Lehmann's bounds on three ¹Σ⁺ levels of He₂H³⁺ (line, R = 2.5 bohr)

Two electrons move in the continuum around fixed nuclei: He(1), He(2) and H lie on a line in that order, with spacing R, where R = 2.5. In atomic units Ĥ = h₁ + h₂ + 1/r₁₂, with h = −∇²/2 − 2/r_He(1) − 2/r_He(2) − 1/r_H. Energies omit the nuclear repulsion, 2/2.5 + 4/2.5 + 2/5 = 2.8. The point group is C∞v, of whose rotations about the z axis only multiples of 45° are used to sort the states. In the sector ¹Σ⁺ (totally symmetric), the levels are E₀ ≤ E₁ ≤ …, with each multiplet counted once. Enclose the lowest few together.

Energy bounds are rounded outwards (lower ones and ρ down, upper ones up), and certified gaps are rounded up. Heights above E₀ and their percentages come from the printed bounds.

The states of h below −0.587 are counted by the eigenvalues above 1 of its Birman–Schwinger kernel. Expanding that in 1950 Sturmians, with a bound on the rest, shows that eigenvalue number 30 is at most 0.981, so there are only 29: 11×σ + 5×π + 3×δ + φ. Gaussian orbitals |i⟩ approximate those, and 2×π + 5×σ more allow for correlation. Bounds on their residuals prove h ≥ Σ eᵢ|i⟩⟨i| − 0.587(1 − P), where P projects on all 38. These are the main ones used below, with their radius about the centre of charge, their mean inverse distance from each kind of centre (which shows where they sit) and their e:

orbital | √⟨r²⟩ | ⟨1/r_He(1)⟩ | ⟨1/r_He(2)⟩ | ⟨1/r_H⟩ | e
1σ | 1.16 | 0.60 | 1.77 | 0.37 | −3.2341
2σ | 2.01 | 1.81 | 0.67 | 0.23 | −2.9733
3σ | 2.72 | 0.30 | 0.54 | 0.95 | −1.7376
4σ | 2.3 | 0.61 | 0.69 | 0.34 | −1.4568
5σ | 3.3 | 0.48 | 0.38 | 0.34 | −1.2229

Without repulsion a configuration has its bare energy, the sum of its e. A state with an electron outside P is only known to lie above −3.2341 − 0.587 = −3.8211, a ceiling on every bound from these orbitals. Bazley's projection restores part of the repulsion: by Cauchy–Schwarz, 1/r₁₂ is at least the operator that is (Q r₁₂ Q)⁻¹ on a set Q of configurations and 0 elsewhere, so that replacement lowers every level.

Alone in Q, a configuration is lifted by 1/⟨r₁₂⟩, which is less than its true ⟨1/r₁₂⟩, while the others stay at their bare energies. The lowest few are:

sector | configuration | bare | ⟨r₁₂⟩ | bare + 1/⟨r₁₂⟩ | ⟨1/r₁₂⟩
¹Σ⁺ | (1σ)² | −3.2341 − 3.2341 = −6.4682 | 1.409 | −5.76 | 1.05
¹Σ⁺ | 1σ 2σ | −3.2341 − 2.9733 = −6.2074 | 1.871 | −5.67 | 0.820
¹Σ⁺ | (2σ)² | −2.9733 − 2.9733 = −5.9466 | 1.486 | −5.27 | 1.07
¹Σ⁺ | 1σ 3σ | −3.2341 − 1.7376 = −4.9717 | 2.577 | −4.58 | 0.518
¹Σ⁺ | 2σ 3σ | −2.9733 − 1.7376 = −4.7109 | 3.949 | −4.46 | 0.337
¹Σ⁺ | 1σ 4σ | −3.2341 − 1.4568 = −4.6909 | 2.317 | −4.26 | 0.640
¹Σ⁺ | 1σ 5σ | −3.2341 − 1.2229 = −4.4570 | 3.283 | −4.15 | 0.402

That projection supplies a ρ ≤ Eₙ. Take the lowest n Ritz functions ψ of K correlated Gaussians, with upper bounds λ and residuals r = (Ĥ − λ)ψ. If their matrix of (Ĥ − x)(Ĥ − ρ) has k negative eigenvalues, then at least k levels lie between x and ρ, so Eₙ₋ₖ > x. That is Lehmann's bound. Even with half its kinetic energy, h is certified to stay above −6. So with T the electrons' kinetic energy and any s > 0, Ĥ + c ≥ (T + s)/2 for c = 12 + s/2. Dividing the product by Ĥ + c gives a weighted bound, in which (ρ + c)μ takes the place of ‖r‖² when x is near λ, for a certified μ ≥ 2⟨r|(T + s)⁻¹|r⟩. For comparison, "one by one" estimates the gap from applying that to single functions from the top down, each taking as its ρ the better of the result for the level above and Bazley's bound on it.

¹Σ⁺ has 16·17/2 (σ⊗σ) + 7·8/2 (π⊗π) + 3·4/2 (δ⊗δ) + 1·2/2 (φ⊗φ) = 171 configurations. With Q made from the lowest orbitals:

orbitals | size of Q | E₀ ≥ | E₁ ≥ | E₂ ≥ | E₃ ≥
1 | 1 | −6.2074 | −5.9466 | −5.7583 | −4.9717
2 | 3 | −5.8715 | −5.4388 | −5.0841 | −4.9717
3 | 6 | −5.8673 | −5.4352 | −5.0802 | −4.6909
5 | 7 | −5.8661 | −5.4333 | −5.0795 | −4.6909
7 | 16 | −5.8592 | −5.4048 | −5.0606 | −4.5844
12 | 25 | −5.8588 | −5.3982 | −5.0451 | −4.5805
18 | 47 | −5.8577 | −5.3888 | −5.0409 | −4.5752
29 | 88 | −5.8563 | −5.3858 | −5.0347 | −4.5737
34 | 113 | −5.8526 | −5.3610 | −5.0179 | −4.5690
38 | 171 | −5.8467 | −5.3250 | −4.9712 | −4.5649

Take n = 3, ρ = −4.565, s = 2 and c = 13. In brackets is each Ritz value's gap to its weighted lower bound, with both rounded outwards:

K | λ₀ | λ₁ | λ₂ | seconds
12 | −5.809 (0.946) | −5.202 (1.005) | −4.849 (1.337) | 0.2
24 | −5.826 (0.187) | −5.240 (0.262) | −4.888 (0.580) | 0.4
48 | −5.836 (0.028) | −5.248 (0.074) | −4.898 (0.114) | 0.9
96 | −5.8377 (0.0028) | −5.2515 (0.0083) | −4.900 (0.023) | 3.1
192 | −5.83788 (0.00037) | −5.25175 (0.00070) | −4.9005 (0.0022) | 11
384 | −5.837898 (0.000035) | −5.251772 (0.000099) | −4.90057 (0.00020) | 47

At K = 384, the certified gaps compare with the estimates from the matrix's diagonal alone:

level | ‖r‖²/(ρ − λ) | unweighted gap | μ(ρ + c)/(ρ − λ) | weighted gap | one by one
E₀ | 0.144/1.272898 ≈ 0.11 | 0.12 | 5.24×10⁻⁶·8.435/1.272898 ≈ 3.5×10⁻⁵ | 0.000035 | 6.9×10⁻⁵
E₁ | 0.140/0.686772 ≈ 0.20 | 0.21 | 7.97×10⁻⁶·8.435/0.686772 ≈ 9.8×10⁻⁵ | 0.000099 | 0.00018
E₂ | 0.102/0.33557 ≈ 0.30 | 0.31 | 7.51×10⁻⁶·8.435/0.33557 ≈ 0.00019 | 0.00020 | 0.00019

level | leading configurations (uncertified) | best enclosure | height above E₀
E₀ | (1σ)² 44%, 1σ 2σ 43% | [−5.837933, −5.837898] | —
E₁ | (1σ)² 49%, 1σ 2σ 41% | [−5.251871, −5.251772] | [0.586027, 0.586161] (±0.011%)
E₂ | (2σ)² 78%, 1σ 2σ 11% | [−4.90077, −4.90057] | [0.937128, 0.937363] (±0.013%)